H₄³⁺ as a flat trigonal pyramid: a two-sided bound from Temple's inequality, with the next level bounded by Sturmians

An electron moves around these fixed nuclei, with positions (x, y, z) in bohr:
  1: charge 1 at (0, 0, 0.54)
  2: charge 1 at (1.66, 0, −0.18)
  3: charge 1 at (−0.83, 1.43, −0.18)
  4: charge 1 at (−0.83, −1.43, −0.18)
E is the ground-state energy. In atomic units, without the constant repulsion between the nuclei, H = −∇²/2 + V, where V is the sum over the nuclei of −(charge)/(distance from the nucleus). Write Δ for ∇².
A variational calculation with many Gaussians gives E ≈ −2.1875 (computed). It guides the search, but the proof does not rely on it. The task is to bound E from both sides, without a basis set. Proved bounds are rounded outwards at each step, and the window comes from the printed bounds.

Let E₁ be the next level among states that are even in y, as the lowest one is. On these states (H − E)(H − E₁) ≥ 0, as no level lies between. For a trial state with mean ⟨H⟩ < E₁ and variance σ² = ⟨H²⟩ − ⟨H⟩², that gives
  ⟨H⟩ − σ²/(E₁ − ⟨H⟩) ≤ E ≤ ⟨H⟩ (Temple's inequality).
E₁ may be replaced by a proved lower bound that is still above ⟨H⟩, but not by a variational estimate, which is too high. So first bound E₁ from below.

Let T = (k² − ∇²)/2. By the Birman–Schwinger principle, H has as many levels below −k²/2 as −kT⁻¹V has eigenvalues above k. For one nucleus of charge Z, that operator's eigenvalues are Z/n, and its eigenfunctions are the Sturmians of shell n, which are hydrogen-like orbitals that all have the exponent k. Keep the shells n ≤ N on each nucleus, and raise its other eigenvalues to Z/(N + 1). In the inner product ⟨f|T|g⟩, that gives
  −kT⁻¹V ≤ C + F,
where the number C is the sum of Z/(N + 1) over the nuclei, and F is the sum of Z(1/n − 1/(N + 1)) times the projection on each shell that is kept. F has finite rank, so its eigenvalues are those of a small matrix of the Sturmians' overlaps. These are polynomials times exponentials, such as (1 + kR) exp(−kR) for two 1s Sturmians a distance R apart. If C plus F's second largest eigenvalue on these states is at most k, then E₁ ≥ −k²/2. Each step tries one more shell on each group of nuclei, up to N = 3, and keeps the best if it gains enough. Here are the smallest such k, rounded up, as shells are added, where N is listed for the groups of nuclei {1} and {2, 3, 4}:
  N | size of the matrix | C | k | F's two largest eigenvalues | −k²/2, rounded down
  1, 1 | 3 | 2.000 | 2.5 | 0.556, 0.497 | −3.13
  2, 1 | 6 | 1.833 | 2.35 | 0.699, 0.509 | −2.77
  1, 2 | 10 | 1.500 | 2.16 | 0.755, 0.659 | −2.34 (kept)
  2, 2 | 13 | 1.333 | 2.02 | 0.909, 0.680 | −2.05
  1, 3 | 25 | 1.250 | 2.01 | 0.956, 0.750 | −2.03 (kept)
  2, 3 | 28 | 1.083 | 1.88 | 1.156, 0.787 | −1.77 (kept)
  3, 3 | 34 | 1.000 | 1.85 | 1.250, 0.844 | −1.72 (kept)
At k = 1.85, the condition was verified in interval arithmetic, which proves E₁ ≥ −1.72.

Terms that are alike share a coefficient, and are written as sums:
  Σ is over all the nuclei
  Σ_A is over nucleus 1
  Σ_B is over nuclei 2, 3 and 4
  Σ_K is over the pairs (1, 2), (1, 3) and (1, 4), 1.8 apart
Inside a sum, a is the electron's distance from the first nucleus and b from the second. So |∇a| = 1 and Δa = 2/a, and c = ∇a·∇b is the cosine of the angle between the directions to the two nuclei. Also r² = x² + y² + z².

Now take ψ = P, with P a combination of Slater-like functions, so that Hψ = VP − ΔP/2. The variance is the mean square of Hψ/ψ − ⟨H⟩, the deviation of the local energy. The tables of regions show where that is large, but do not steer the search. Each round scans a fixed list of functions, with exponents and constants sized from the variational calculation, skipping any that are nearly combinations of those in use. Of the candidates that do not raise ⟨H⟩ too far, it keeps the one that gives the least σ². The others shown are sampled afterwards, favouring a low σ² or ⟨H⟩ but leaving out near-ties with the one kept. These rounds are only computed, and the last state is then treated rigorously.

Using the computed E, draw an exponent at random near 0.9√(−2E), and round it. Start with equal orbitals on all the nuclei, P = Σ(exp(−1.8a)).
Then ⟨H⟩ ≈ −1.978 and σ² ≈ 1.3. Temple's correction is about 1.3/0.26 ≈ 5.0.

Round 1. The variance comes from these regions:
  region | probability | share of σ² | mean deviation there
  within 0.5 of nucleus 1 | 6% | 14% | 0.6
  within 0.5 of nucleus 2, 3 or 4 | 16% | 69% | 1.5
  in between | 76% | 17% | −0.3
  over 2 from every nucleus | 2% | under 0.5% | −0.23
Some of the candidates have these Laplacians:
  f = Σ_K(exp(−0.9a − 0.9b)), Δf = Σ_K((−1.8/a − 1.8/b + 1.62(1 + c)) exp(−0.9a − 0.9b)).
  f = Σ_B(a² exp(−3a)), Δf = Σ_B((6 − 18a + 9a²) exp(−3a)).
  f = Σ_K(a² exp(−1.8b)), Δf = Σ_K((6 − 3.6a²/b + 3.24a² − 7.2ac) exp(−1.8b)).
  f = Σ_K(exp(−0.36a − 1.44b)), Δf = Σ_K((−0.72/a − 2.88/b + 0.1296(17 + 8c)) exp(−0.36a − 1.44b)).
  f = Σ_K((a + b)² exp(−0.9a − 0.9b)), Δf = Σ_K((4(a + b)/a − 1.8(a + b)²/a + 4(a + b)/b − 1.8(a + b)²/b + 4(1 + c) − 7.2(1 + c)(a + b) + 1.62(1 + c)(a + b)²) exp(−0.9a − 0.9b)).
  f = Σ_K((b² − a²) exp(−3b)), Δf = Σ_K((6a²/b − 18b − 9a² + 12ac + 9b²) exp(−3b)).
With the coefficients that minimize σ² for each of the 66 candidates, the results include:
  function | its coefficient | ⟨H⟩ | σ²
  Σ_K(exp(−0.9a − 0.9b)) | 13 | −2.1836 | 0.0140
  Σ_B(a² exp(−3a)) | 2.9 | −2.0250 | 0.364
  Σ_K(a² exp(−1.8b)) | −0.070 | −2.0299 | 1.24
  Σ_K(exp(−0.36a − 1.44b)) | −63 | −1.9801 | 0.518
  Σ_K((a + b)² exp(−0.9a − 0.9b)) | 0.28 | −2.0412 | 0.180
  Σ_K((b² − a²) exp(−3b)) | 0.13 | −2.0954 | 0.470
Keep Σ_K(exp(−0.9a − 0.9b)). Rounded, P = Σ(exp(−1.8a)) + 13 Σ_K(exp(−0.9a − 0.9b)).
Then ⟨H⟩ ≈ −2.184 and σ² ≈ 0.014. Temple's correction is about 0.014/0.46 ≈ 0.030.

Round 2. The variance comes from these regions:
  region | probability | share of σ² | mean deviation there
  within 0.5 of nucleus 1 | 9% | 8% | −0.03
  within 0.5 of nucleus 2, 3 or 4 | 5% | 16% | 0.13
  in between | 84% | 75% | −0.01
  over 2 from every nucleus | 2% | 1% | 0.01
Some of the candidates have these Laplacians:
  f = Σ_K(exp(−0.9a − 1.8b)), Δf = Σ_K((−1.8/a − 3.6/b + 4.05 + 3.24c) exp(−0.9a − 1.8b)).
  f = Σ_K(exp(−1.5a − 1.5b)), Δf = Σ_K((−3/a − 3/b + 4.5 + 4.5c) exp(−1.5a − 1.5b)).
  f = exp(−1.8√(3 + r²)), Δf = (3.24r²/(3 + r²) + 1.8r²/((3 + r²)√(3 + r²)) − 5.4/√(3 + r²)) exp(−1.8√(3 + r²)).
  f = Σ_K((b − a) exp(−1.8b)), Δf = Σ_K((−2/a + 2/b − 7.2 + 3.6a/b − 3.24a + 3.24b + 3.6c) exp(−1.8b)).
With the coefficients that minimize σ² for each of the 65 candidates, the results include:
  function | its coefficient | ⟨H⟩ | σ²
  Σ_K(exp(−0.9a − 1.8b)) | −2.5 | −2.1851 | 0.00673
  Σ_K(a² exp(−1.8b)) | 0.089 | −2.1835 | 0.0131
  Σ_K(exp(−1.5a − 1.5b)) | −4.5 | −2.1843 | 0.00831
  exp(−1.8√(3 + r²)) | 14 | −2.1856 | 0.00910
  Σ_K((b − a) exp(−1.8b)) | no gain (meaning under about 1%)
Keep Σ_K(exp(−0.9a − 1.8b)). Rounded, P = Σ(exp(−1.8a)) + 9 Σ_K(exp(−0.9a − 0.9b)) − 2.5 Σ_K(exp(−0.9a − 1.8b)).
Then ⟨H⟩ ≈ −2.185 and σ² ≈ 0.0068. Temple's correction is about 0.0068/0.47 ≈ 0.014.

Round 3. The variance comes from these regions:
  region | probability | share of σ² | mean deviation there
  within 0.5 of nucleus 1 | 9% | 15% | 0.04
  within 0.5 of nucleus 2, 3 or 4 | 5% | 6% | −0.01
  in between | 84% | 77% | within ±0.005
  over 2 from every nucleus | 2% | 2% | 0.04
Some of the candidates have these Laplacians:
  f = Σ_B(a² exp(−1.8a)), Δf = Σ_B((6 − 10.8a + 3.24a²) exp(−1.8a)).
  f = Σ_K(exp(−1.8a − 0.9b)), Δf = Σ_K((−3.6/a − 1.8/b + 4.05 + 3.24c) exp(−1.8a − 0.9b)).
  f = z² exp(−3√(3 + r²)), Δf = (2 + 9r²z²/(3 + r²) + 3r²z²/((3 + r²)√(3 + r²)) − 21z²/√(3 + r²)) exp(−3√(3 + r²)).
With the coefficients that minimize σ² for each of the 64 candidates, the results include:
  function | its coefficient | ⟨H⟩ | σ²
  Σ_B(a² exp(−1.8a)) | no gain
  Σ_K(exp(−1.5a − 1.5b)) | −2.3 | −2.1850 | 0.00470
  exp(−1.8√(3 + r²)) | 8.7 | −2.1862 | 0.00328
  Σ_K(exp(−1.8a − 0.9b)) | −0.55 | −2.1848 | 0.00538
  z² exp(−3√(3 + r²)) | 38 | −2.1857 | 0.00511
Keep exp(−1.8√(3 + r²)). Rounded, P = Σ(exp(−1.8a)) + 6 Σ_K(exp(−0.9a − 0.9b)) − 2 Σ_K(exp(−0.9a − 1.8b)) + 9 exp(−1.8√(3 + r²)).
Then ⟨H⟩ ≈ −2.1862 and σ² ≈ 0.0033. Temple's correction is about 0.0033/0.47 ≈ 0.0070.

Round 4. The variance comes from these regions:
  region | probability | share of σ² | mean deviation there
  within 0.5 of nucleus 1 | 8% | 17% | −0.05
  within 0.5 of nucleus 2, 3 or 4 | 5% | 14% | −0.02
  in between | 84% | 63% | 0.004
  over 2 from every nucleus | 3% | 6% | 0.08
Some of the candidates have these Laplacians:
  f = Σ_K(a exp(−1.8b)), Δf = Σ_K((2/a − 3.6a/b + 3.24a − 3.6c) exp(−1.8b)).
  f = z exp(−1.8√(3 + r²))/(3 + r²), Δf = (−9z/((3 + r²)√(3 + r²)) − 10z/(3 + r²)² + 3.24r²z/(3 + r²)² + 9r²z/((3 + r²)²√(3 + r²)) + 8r²z/(3 + r²)³) exp(−1.8√(3 + r²)).
  f = z exp(−3√(1 + r²)), Δf = (9r²z/(1 + r²) + 3r²z/((1 + r²)√(1 + r²)) − 15z/√(1 + r²)) exp(−3√(1 + r²)).
With the coefficients that minimize σ² for each of the 63 candidates, the results include:
  function | its coefficient | ⟨H⟩ | σ²
  Σ_K((b − a) exp(−1.8b)) | 0.12 | −2.18642 | 0.00239
  Σ_K(a exp(−1.8b)) | −0.14 | −2.18705 | 0.00188
  z exp(−1.8√(3 + r²))/(3 + r²) | −4.5 | −2.18631 | 0.00315
  Σ_K(a² exp(−1.8b)) | −0.049 | −2.18701 | 0.00176
  z exp(−3√(1 + r²)) | −0.92 | −2.18625 | 0.00324
Keep Σ_K(a² exp(−1.8b)). Rounded, P = Σ(exp(−1.8a)) + 4 Σ_K(exp(−0.9a − 0.9b)) − 1.8 Σ_K(exp(−0.9a − 1.8b)) + 9.3 exp(−1.8√(3 + r²)) − 0.05 Σ_K(a² exp(−1.8b)).
Then ⟨H⟩ ≈ −2.1870 and σ² ≈ 0.0018. Temple's correction is about 0.0018/0.47 ≈ 0.0038.

Round 5. The variance comes from these regions:
  region | probability | share of σ² | mean deviation there
  within 0.5 of nucleus 1 | 9% | 23% | −0.03
  within 0.5 of nucleus 2, 3 or 4 | 5% | 12% | −0.02
  in between | 84% | 59% | 0.003
  over 2 from every nucleus | 2% | 6% | 0.05
Some of the candidates have these Laplacians:
  f = Σ_K(exp(−1.8a)/(3 + b)), Δf = Σ_K((−3.6/(a(3 + b)) + 3.24/(3 + b) − 2/(b(3 + b)²) + 3.6c/(3 + b)² + 2/(3 + b)³) exp(−1.8a)).
  f = Σ_B(a² exp(−6a)), Δf = Σ_B((6 − 36a + 36a²) exp(−6a)).
  f = Σ_K(exp(−3a − 3b)), Δf = Σ_K((−6/a − 6/b + 18 + 18c) exp(−3a − 3b)).
  f = Σ_A(a² exp(−1.8a)), Δf = Σ_A((6 − 10.8a + 3.24a²) exp(−1.8a)).
With the coefficients that minimize σ² for each of the 62 candidates, the results include:
  function | its coefficient | ⟨H⟩ | σ²
  Σ_K(exp(−1.8a)/(3 + b)) | no gain
  Σ_B(a² exp(−6a)) | 0.20 | −2.18701 | 0.00173
  Σ_K(exp(−3a − 3b)) | −3.0 | −2.18698 | 0.00161
  Σ_A(a² exp(−1.8a)) | −0.16 | −2.18720 | 0.00140
Keep Σ_A(a² exp(−1.8a)). Rounded, P = Σ(exp(−1.8a)) + 4 Σ_K(exp(−0.9a − 0.9b)) − 1.8 Σ_K(exp(−0.9a − 1.8b)) + 11 exp(−1.8√(3 + r²)) − 0.05 Σ_K(a² exp(−1.8b)) − 0.16 Σ_A(a² exp(−1.8a)).
Then ⟨H⟩ ≈ −2.1872 and σ² ≈ 0.0014. Temple's correction is about 0.0014/0.47 ≈ 0.0030.

Round 6. The variance comes from these regions:
  region | probability | share of σ² | mean deviation there
  within 0.5 of nucleus 1 | 9% | 11% | −0.011
  within 0.5 of nucleus 2, 3 or 4 | 5% | 17% | −0.03
  in between | 84% | 69% | 0.003
  over 2 from every nucleus | 2% | 3% | within ±0.0005
Some of the candidates have these Laplacians:
  f = Σ_K((a + b) exp(−0.9a − 0.9b)), Δf = Σ_K((2/a − 1.8(a + b)/a + 2/b − 1.8(a + b)/b − 3.6(1 + c) + 1.62(1 + c)(a + b)) exp(−0.9a − 0.9b)).
  f = exp(−1.8√(1 + r²)), Δf = (3.24r²/(1 + r²) + 1.8r²/((1 + r²)√(1 + r²)) − 5.4/√(1 + r²)) exp(−1.8√(1 + r²)).
  f = r² exp(−1.8√(1 + r²)), Δf = (6 + 3.24r⁴/(1 + r²) + 1.8r⁴/((1 + r²)√(1 + r²)) − 12.6r²/√(1 + r²)) exp(−1.8√(1 + r²)).
With the coefficients that minimize σ² for each of the 61 candidates, the results include:
  function | its coefficient | ⟨H⟩ | σ²
  Σ_K((a + b) exp(−0.9a − 0.9b)) | 0.24 | −2.18721 | 0.00110
  exp(−1.8√(1 + r²)) | −0.96 | −2.18726 | 0.00120
  Σ_K((b − a) exp(−1.8b)) | 0.079 | −2.18724 | 0.00119
  r² exp(−1.8√(1 + r²)) | 0.30 | −2.18724 | 0.00117
Keep Σ_K((a + b) exp(−0.9a − 0.9b)). Rounded, P = Σ(exp(−1.8a)) + 3.7 Σ_K(exp(−0.9a − 0.9b)) − 1.5 Σ_K(exp(−0.9a − 1.8b)) + 9 exp(−1.8√(3 + r²)) − 0.06 Σ_K(a² exp(−1.8b)) − 0.33 Σ_A(a² exp(−1.8a)) + 0.24 Σ_K((a + b) exp(−0.9a − 0.9b)).
Then ⟨H⟩ ≈ −2.1872 and σ² ≈ 0.0011. Temple's correction is about 0.0011/0.47 ≈ 0.0023.
One more round still finds a gain, but only six rounds were planned, so stop here.

For the last state kept, integration with interval arithmetic on boxes, with separate bounds at the nuclei and far away, gives −2.18739 ≤ ⟨H⟩ ≤ −2.18698 and σ² ≤ 0.00114. Temple's correction is at most 0.00114/0.466 ≤ 0.00245, which proves −2.18984 ≤ E ≤ −2.18698, a window of 0.0029.